CO¹³⁺ at a bond length of 1.5, lowest π state: a moment bootstrap for the energy, and which identities to add

An electron moves around two fixed nuclei on the z axis: A, of charge 8, at z = −0.75, and B, of charge 6, at z = 0.75. Its distances are a from A and b from B. E is the lowest level with angular momentum 1 about the z axis. In atomic units, without the constant Coulomb energy between A and B,
  H = −∇²/2 + V, with V = −8/a − 6/b.
A large variational calculation gives E ≈ −11.97226 (computed), and the continuum for this symmetry starts at 0. The task is to prove a lower bound without a basis set.

Use the prolate spheroidal coordinates λ = 2(a + b)/3 and μ = 2(a − b)/3, and let p = λ² − μ², so that λ ≥ 1, −1 ≤ μ ≤ 1 and V = 8μ/(3p) − 56λ/(3p). The lowest state is unique and has no nodes beyond those that its symmetry forces, so it is χ times a function of λ and μ, where χ = x + iy. As ∇²χ = 0, ∇²(χf) = χΔf, where Δf = ∇²f + 2∇χ·∇f/χ. Then
  |∇λ|² = 16(λ² − 1)/(9p), |∇μ|² = 16(1 − μ²)/(9p), ∇λ·∇μ = 0, Δλ = 64λ/(9p), Δμ = −64μ/(9p).

Let ψ be the lowest state, ⟨X⟩ the mean of X with weight |ψ|², and g = ∇ ln(ψ/χ). For any function f, ⟨f(H − E)⟩ = 0, which after integrating by parts reads
  ⟨f|g|²/2 + f(V − E) − Δf/4⟩ = 0.
For any vector field Y, integrating by parts gives
  ⟨Y·g + div Y/2⟩ = 0,
where div includes the weight |χ|², so that div(h∇v) = ∇h·∇v + hΔv. Here Y and ∇f must stay bounded near the charges, have no jumps, and grow at most like a power, so that no boundary term is left. The bootstrap keeps a few of these identities, forgets that they come from a wave function, and allows any probability distribution of the configuration and of g that satisfies them. The bound is the lowest energy of any allowed distribution. An identity that this distribution already satisfies can't improve it alone. One that it violates may not either, if other distributions tie with it. To prove a bound, add the identities with multipliers, so that f and Y become sums. Completing the square in g gives
  ⟨f(V − E) − Δf/4 + div Y/2 − |Y|²/(2f)⟩ ≤ 0, provided that f ≥ 0.
So if the function in these brackets is nowhere negative with E₀ in place of E, then (E − E₀)⟨f⟩ ≥ 0, and E ≥ E₀. “Proved” means that this was verified rigorously for all configurations by Bernstein subdivision. Proved bounds are rounded down, and the gaps and their percentages come from the bounds and E as printed. Limits are for ε → 0⁺, and a vanishing probability can still add to a mean that is large there. The distributions are rounded, so they meet even the kept identities only to within about 3% of their terms.

Each round scans a list of 18 simple identities for single additions, taking each f with its matching Y. It also looks for groups, by adding all the identities up to some degree and, if they gain, dropping the least useful in turn. It sets aside additions that gain too little, are numerically doubtful, or would bring more than 6 new identities or 17 in all. Of the rest it keeps the one with the largest estimate of ln(old gap/new gap)/(n + 1), even if another has a better bound. Here n is the number of identities added, and the gap is to the computed E. Any other additions shown are picked afterwards, and only if their bounds are worse and don't nearly tie. The tests on the distributions also come afterwards, and play no part in the choice.

Start with (1) and (2):
  (1) f = 1: ⟨|g|²⟩/2 + 8⟨μ/p⟩/3 − 56⟨λ/p⟩/3 − E = 0.
  (2) Y = ∇λ: ⟨∇λ·g⟩ + 32⟨λ/p⟩/9 = 0.
With f = 1 and Y = 6∇λ, E ≥ −32 is proved, which leaves a gap of 20 to the computed E.
The allowed distribution with the lowest energy is about this one (computed), which no wave function has:
  probability 1 at λ = 1/ε + 1, μ = 0 (far away, in the midplane), with g = −6∇λ
  probability 6ε at λ = 1, μ = ε − 1 (at A), with g = −6∇λ

Round 1. Some of the candidate identities, tested on this distribution with E = −32:
  (3) Y = λ∇μ: ⟨λ∇μ·g⟩ − 32⟨λμ/p⟩/9 = 0.
    Here the left side is 0 + 10.7 ≈ 10.7.
  (4) Y = ∇μ: ⟨∇μ·g⟩ − 32⟨μ/p⟩/9 = 0.
    Here the left side is 0 + 10.7 ≈ 10.7.
  (5) Y = μ∇μ: ⟨μ∇μ·g⟩ + 8⟨1/p⟩/9 − 40⟨μ²/p⟩/9 = 0.
    Here the left side is 0 + 2.7 − 13.3 ≈ −10.6.
Adding identities to those kept so far would give (computed):
  (3): E ≥ −25.6
  (4): E ≥ −24.5
  (5): E ≥ −13.0
Keep (5). With f = 1 and Y = 3.5∇λ − 3.2μ∇μ, E ≥ −13.07 is proved, which leaves a gap of 1.1.
The allowed distribution with the lowest energy is about this one (computed), which no wave function has:
  probability 1 at λ = 1.33, μ = −0.72 (0.46 from A), with g = −3.5∇λ − 2.3∇μ

Round 2. Some of the candidate identities, tested on this distribution with E = −13.07:
  (4) as above.
    Here the left side is −1.57 + 2.05 ≈ 0.48.
  (3) as above.
    Here the left side is −2.09 + 2.72 ≈ 0.63.
  (6) Y = μ∇λ: ⟨μ∇λ·g⟩ + 32⟨λμ/p⟩/9 = 0.
    Here the left side is 2.75 − 2.72 ≈ 0.03.
  (7) f = μ: ⟨μ|g|²⟩/2 + 16⟨μ/p⟩/9 − 56⟨λμ/p⟩/3 + 8⟨μ²/p⟩/3 − E⟨μ⟩ = 0.
    Here the left side is −6.1 − 1.0 + 14.3 + 1.1 − 9.4 ≈ −1.1.
Adding identities to those kept so far would give (computed):
  (4): E ≥ −12.60
  (3): E ≥ −12.64
  (6): no gain (meaning under about 1% of what is left to gain)
  (3), (6) and (7): E ≥ −12.23
Keep (3), (6) and (7). Leaving one of them out would give, for example (computed):
  (6) and (7) alone: E ≥ −12.71
  (3) and (7) alone: E ≥ −12.64
With f = 1 − 0.55μ and Y = (3.25 − 1.9μ)∇λ + (0.94λ − 3μ)∇μ, E ≥ −12.24 is proved, which leaves a gap of 0.27.
The allowed distribution with the lowest energy is about this one (computed), which no wave function has:
  probability 0.73 at λ = 1.35, μ = −0.72 (0.47 from A), with g = −3.31∇λ − 2.46∇μ
  probability 0.27 at λ = 1.37, μ = 0.67 (0.53 from B), with g = −3.13∇λ + 1.14∇μ

Round 3. Some of the candidate identities, tested on this distribution with E = −12.24:
  (8) f = λμ: ⟨λμ|g|²⟩/2 + 8⟨λμ²/p⟩/3 − 56⟨λ²μ/p⟩/3 − E⟨λμ⟩ = 0.
    Here the left side is −4.33 + 1.35 + 9.27 − 5.65 ≈ 0.64.
  (9) Y = λμ∇λ: ⟨λμ∇λ·g⟩ + 40⟨λ²μ/p⟩/9 − 8⟨μ/p⟩/9 = 0.
    Here the left side is 1.79 − 2.21 + 0.25 ≈ −0.17.
  (4) as above.
    Here the left side is −0.968 + 0.983 ≈ 0.015.
  (10) f = λ: ⟨λ|g|²⟩/2 − 16⟨λ/p⟩/9 − 56⟨λ²/p⟩/3 + 8⟨λμ/p⟩/3 − E⟨λ⟩ = 0.
    Here the left side is 10.2 − 1.8 − 25.7 − 1.0 + 16.6 ≈ −1.7.
  (11) Y = λ∇λ: ⟨λ∇λ·g⟩ + 40⟨λ²/p⟩/9 − 8⟨1/p⟩/9 = 0.
    Here the left side is −4.92 + 6.11 − 0.67 ≈ 0.52.
  (12) f = μ²: ⟨μ²|g|²⟩/2 − 8⟨1/p⟩/9 + 40⟨μ²/p⟩/9 − 56⟨λμ²/p⟩/3 + 8⟨μ³/p⟩/3 − E⟨μ²⟩ = 0.
    Here the left side is 3.78 − 0.67 + 1.67 − 9.48 − 0.41 + 6.12 ≈ 1.01.
  (13) Y = μ²∇λ: ⟨μ²∇λ·g⟩ + 32⟨λμ²/p⟩/9 = 0.
    Here the left side is −1.82 + 1.81 ≈ −0.01.
Adding identities to those kept so far would give (computed):
  (8) and (9): no gain
  (4): no gain
  (10) and (11): E ≥ −12.199
  (12) and (13): E ≥ −12.138
Keep (12) and (13). Leaving one of them out would give, for example (computed):
  (13) alone: no gain
  (12) alone: E ≥ −12.221
With f = 1 − 0.47μ + 0.16μ² and Y = (3.02 − 1.7μ + 0.9μ²)∇λ + (1.05λ − 2.79μ)∇μ, E ≥ −12.142 is proved, which leaves a gap of 0.17.
The allowed distribution with the lowest energy is about this one (computed), which no wave function has:
  probability 0.815 at λ = 1.37, μ = −0.58 (0.59 from A), with g = −3.25∇λ − 2.3∇μ
  probability 0.092 at λ = 1.3, μ = −1 (on the axis, 0.23 from A), with g = −3.45∇λ − 2.55∇μ
  probability 0.076 at λ = 1.23, μ = 0.61 (0.47 from B), with g = −3∇λ + 0.53∇μ
  probability 0.017 at λ = 2.4, μ = 1 (on the axis, 1.1 from B), with g = −3.22∇λ + 0.39∇μ

Round 4. Some of the candidate identities, tested on this distribution with E = −12.142:
  (10) as above.
    Here the left side is 10.2 − 1.8 − 25.0 − 1.4 + 16.6 ≈ −1.4.
  (11) as above.
    Here the left side is −4.86 + 5.95 − 0.65 ≈ 0.44.
  (14) f = λ²: ⟨λ²|g|²⟩/2 + 8⟨1/p⟩/9 − 40⟨λ²/p⟩/9 − 56⟨λ³/p⟩/3 + 8⟨λ²μ/p⟩/3 − E⟨λ²⟩ = 0.
    Here the left side is 14.3 + 0.7 − 6.0 − 34.1 − 1.9 + 23.0 ≈ −4.0.
  (15) Y = λ²∇λ: ⟨λ²∇λ·g⟩ + 16⟨λ³/p⟩/3 − 16⟨λ/p⟩/9 = 0.
    Here the left side is −6.82 + 9.74 − 1.76 ≈ 1.16.
  (4) as above.
    Here the left side is −1.40 + 1.41 ≈ 0.01.
Adding identities to those kept so far would give (computed):
  (10) and (11): E ≥ −12.083
  (14) and (15): E ≥ −12.130
  (4): E ≥ −12.130
Keep (10) and (11). Leaving one of them out would give, for example (computed):
  (10) alone: no gain
With f = 1 + 1.086λ − 1.058μ + 0.45μ² and Y = (3.296 + 4λ − 3.7μ + μ²)∇λ + (2.59λ − 6.68μ)∇μ, E ≥ −12.085 is proved, which leaves a gap of 0.11.
The allowed distribution with the lowest energy is about this one (computed), which no wave function has:
  probability 0.819 at λ = 1.34, μ = −0.58 (0.57 from A), with g = −3.46∇λ − 2.28∇μ
  probability 0.098 at λ = 1.31, μ = −1 (on the axis, 0.23 from A), with g = −3.37∇λ − 2.56∇μ
  probability 0.036 at λ = 1, μ = 0.66 (between A and B, 0.26 from B), with g = −3.34∇λ + 1.15∇μ
  probability 0.032 at λ = 2.2, μ = 1 (on the axis, 0.90 from B), with g = −3.38∇λ + 0.35∇μ
  probability 0.015 at λ = 4.9, μ = 0.2 (3.5 from B), with g = −3.62∇λ − 1.85∇μ
  probability 0.0076ε at λ = 1/ε + 1, μ = 1 (far away, on the axis, on the side of B), with g = −3.68∇λ − 2.38∇μ

Round 5. Some of the candidate identities, tested on this distribution with E = −12.085:
  (4) as above.
    Here the left side is −1.44 + 1.46 ≈ 0.02.
  (9) as above.
    Here the left side is 2.34 − 3.26 + 0.37 ≈ −0.55.
  (14) as above.
    Here the left side tends to +∞.
  (16) Y = λμ∇μ: ⟨λμ∇μ·g⟩ + 8⟨λ/p⟩/9 − 40⟨λμ²/p⟩/9 = 0.
    Here the left side is 1.22 + 0.90 − 2.13 ≈ −0.01.
  (15) as above.
    Here the left side tends to −∞.
Adding identities to those kept so far would give (computed):
  (4), (9) and (14): E ≥ −12.031
  (16): no gain
  (4): E ≥ −12.081
  (9): E ≥ −12.078
  (14) and (15): E ≥ −12.063
Keep (4), (9) and (14). Leaving one of them out would give, for example (computed):
  (4) and (14) alone: E ≥ −12.044
  (4) and (9) alone: E ≥ −12.078
With f = 1 − 0.028λ − 0.526μ + 0.03λ² + 0.163μ² and Y = (2.8295 + 0.4λ − 1.6μ − 0.1λμ + 0.5μ²)∇λ + (1.3 + 0.1λ − 2.921μ)∇μ, E ≥ −12.033 is proved, which leaves a gap of 0.061.
One more round was tried, but did not end in a better proved bound.

With 13 identities, the gap is 0.30% of the first one, and 0.51% of the binding energy.